Bose–Bose mixture on the square–octagon lattice at filling 1/2 + 1/2

Each site of the infinite square–octagon lattice (the 4.8.8 tiling, whose squares are joined by link bonds) holds any number of bosons a and b, with n = n_a + n_b. A site has 2 square bonds and 1 link bond.
H = −Σ_square K_ij − ¼ Σ_link K_ij + Σ u_i, with K_ij = a_i†a_j + ½b_i†b_j + h.c. and u = 6n_a(n_a − 1) + 6n_b(n_b − 1) − 6n_a n_b.
Bound e, the lowest energy per site at mean density ⟨n_a⟩ = 1/2 and ⟨n_b⟩ = 1/2.

Bounds and percentage ranges are rounded outwards (lower ends down, upper ends up). Gaps and other percentages come from the printed numbers.

Anderson's bound writes H as a sum of overlapping cluster Hamiltonians h, each at least its lowest level. A chemical potential handles the density: replacing u by v = u + 3.3n shifts e by 3.3. Each h conserves N = Σ n, so small N can be diagonalized (levels at or near the minimum are rounded down, to certified floors). For the tail of large N, h is bounded by a sum of one-site floors, since K_ij ≤ κ_i + κ_j with κ = n_a + ½n_b, and minimizing over the composition gives u ≥ (3/2)n² − 6n. Of the coefficients of n_a and n_b, the lower is used for n.
A square bond has h = −K₁₂ + (4/9)(v₁ + v₂). On |a, b⟩, |ab, 0⟩ (symmetrized) it is [44/15, −3/2; −3/2, 4/15]. For N = 0…6 the lowest levels, with their (N_a, N_b), are 0, 0.467 (1, 0), −0.407 (1, 1), 0.451 (2, 1), −0.325 (2, 2), 2.221 (3, 2), 3.836 (3, 3). For whole n the floor is (2/3)n² − 2.2n ≥ 2n − 6.6 on each end, so h ≥ 2N − 13.2, which is at least 0.8 from N = 7 on.
A link bond has 1/4 times the h of a square bond.
So e ≥ −3.3 − 0.407 + 1/2 × (−0.1018) ≥ −3.758.

For the star of bonds around a site, let h be 0.7u + 2.46n_a + 2.1n_b at the centre, plus the mean of 0.28u + 1.27n_a + 0.77n_b − K over its 2 square neighbours, plus 0.02u + 0.1n_a + 0.04n_b − 0.125K for its link neighbour. For N = 0…7 the lowest levels, with their (N_a, N_b), are 0, 0.038 (0, 1), −0.06 (1, 1), −0.026 (1, 2), −0.0653 (2, 2), −0.023 (2, 3), −0.054 (3, 3), 0.081 (3, 4), and none is below 0.098 from there to N = 18. For whole n the floor is 1.05n² − 2.865n ≥ 0.6n − 2.73 on the centre, 0.21n² − 0.705n ≥ 0.6n − 2.025 on each of 2 tips and 0.03n² − 0.145n ≥ 0.6n − 4.62 on one tip, so h ≥ 0.6N − 11.4, which is at least 0 from N = 19 on. The stars add up to H with u replaced by u + 3.83n_a + 2.91n_b, so e ≥ −3.37 − 0.0653 ≥ −3.436.

Trial states bound e from above. The best Gutzwiller product of one-site states that was found has probabilities P(0), P(1), … ≈ 0.441, 0.127, 0.422, 0.010, <0.001, … with |⟨a⟩| = 0.42 and |⟨b⟩| = 0.38. From its unrounded amplitudes, on-site energy −2.521 and hopping −0.558 give e ≤ −3.079. Products of clusters of 2 sites, holding 1/2 of the square bonds, give −3.177. Those of 3 sites, holding 1/2 of the square bonds and 1/3 of the link bonds, give −3.187.

In the table, a cluster's bonds first have equal weights within a class, each with its share of its ends. Then each u, n_a, n_b and bond gets its own weight. The chemical potential is optimized for every entry. Sectors up to the listed N (lower for a row's smaller clusters) are certified one by one, on symmetric states, which hold the lowest level by Perron–Frobenius. An asterisk means that the tail's floor is reached, so a higher N could do better. Gaps from the reweighted bounds to −3.187 are relative to T = 0.363, the size of the hopping energy in the cluster product.
clusters | sites | N ≤ | states in the largest sector | e ≥ (equal) | e ≥ (reweighted) | gap | seconds
bonds | 2, 2 | 18 | 50 | −3.758 | −3.758 | 157% | 1
pairs of adjacent bonds of one class + link bonds | 3, 2 | 11 | 300 | −3.548 | −3.527 | 94% | 2
stars | 4 | 18 | 24650 | −3.467 | −3.434* | 68% | 88
4-rings + link bonds | 4, 2 | 14 | 1900 | −3.473 | −3.473 | 79% | 3

For the stars, leaving the weights of n or of u unoptimized gives −3.462 or −3.462. With all weights free, also making equivalent sites agree on every P(n) up to n = 4 gives −3.426. Thus −3.426 ≤ e ≤ −3.187, and the Gutzwiller bound is too high by 29% to 96% of T.

With the hopping scaled by s, using reweighted pairs of adjacent bonds of one class + link bonds:
s | e ≥ | Gutzwiller e ≤
1/4 | −3.032 | −2.999
1/2 | −3.133 | −2.999
3/4 | −3.301 | −3.000
5/4 | −3.796 | −3.257
3/2 | −4.098 | −3.490
2 | −4.765 | −4.049
As e is concave in s, the true hopping energy at s = 1 is at least (−4.765 + 3.187)/1 = −1.578 and at most (−3.187 + 3.032)/0.75 < −0.206.